A stack of two layers of electrons

Fermions with the Coulomb interaction fill parallel planes, each with density 1/(πr_s²) and a neutralizing background in that plane, with no tunnelling. In Hartree units, we bound the ground-state energy per particle, ε, for d = 0.3, 1 and 2.

Layer | Height z | Charge | r_s | Flavours | Principal masses
1 | 0 | −1 | 1.5 | 1 | 1
2 | d | −1 | 1 | 2 | 1, 9

Bounds on ε are rounded outwards (lower ones down, upper ones up). Gaps and the trial's gain come from the printed numbers.

A layer with ν flavours has kinetic energy at least t = 1/(ν m r_s²), and its Fermi sea has the exchange energy −8/(3π√ν r_s), with m the masses' geometric mean and exchange reduced by the ellipse. From above, each layer is independently a sea, a polarized sea or a crystal (a polarized determinant of Gaussians on a triangular lattice). Let x be its share of the particles.

Layer | Share x | t | Exchange | Best state | Kinetic | Potential
1 | 4/13 | 0.4444 | −0.566 | sea | 0.4444 | −0.5659
2 | 9/13 | 0.1667 | −0.558 | polarized | 0.3333 | −0.7889
So Σxt = 0.2521 and ε ≤ −0.352.

From below (Onsager, Lieb–Narnhofer), smear each charge of layer i, and its background, over a ball of radius Rᵢ, and let zᵢⱼ be the layers' distances. By Newton's theorem that can only lower repulsion. The smeared energy is positive, once the self-energies 3x/(5R) are added. A sheet's potential is −2πn|z|, so unsmearing the backgrounds costs xᵢ⟨|zᵢⱼ + h − h′| − zᵢⱼ⟩/r_s,j² for each ordered pair of layers, h and h′ being heights in their balls. Within a layer that's 18xR/(35r_s²). For hollow shells 3/5 and 18/35 become 1/2 and 2/3.

d = 0.3 | 1 | 2
R | 0.93 | 0.92
R/r_s | 0.62 | 0.92
self-energy | 0.1985 | 0.4515
own background | 0.0654 | 0.3276
The overlap 1–2 (0.93 + 0.92 > 0.3) costs 0.1434. So ε ≥ 0.2521 − 0.6500 − 0.3930 − 0.1434, which certifies −0.935.

d = 1 | 1 | 2
R | 1.19 | 1.01
R/r_s | 0.79 | 1.0
self-energy | 0.1551 | 0.4113
own background | 0.0837 | 0.3596
The overlap 1–2 (1.19 + 1.01 > 1) costs 0.0263. So ε ≥ 0.2521 − 0.5664 − 0.4433 − 0.0263, which certifies −0.784.

d = 2 | 1 | 2
R | 1.57 | 1.07
R/r_s | 1.0 | 1.1
self-energy | 0.1176 | 0.3882
own background | 0.1104 | 0.3810
The overlap 1–2 (1.57 + 1.07 > 2) costs 0.0007. So ε ≥ 0.2521 − 0.5058 − 0.4914 − 0.0007, which certifies −0.746.

ε ≥ | d = 0.3 | d = 1 | d = 2
equal shells | −0.987 (R = 0.74) | −0.831 (R = 0.84) | −0.800 (R = 0.95)
unequal shells | −0.987 | −0.827 | −0.785
unequal balls | −0.935 | −0.784 | −0.746
best gap/0.604, the trial's gain over Σxt | 97% | 72% | 65%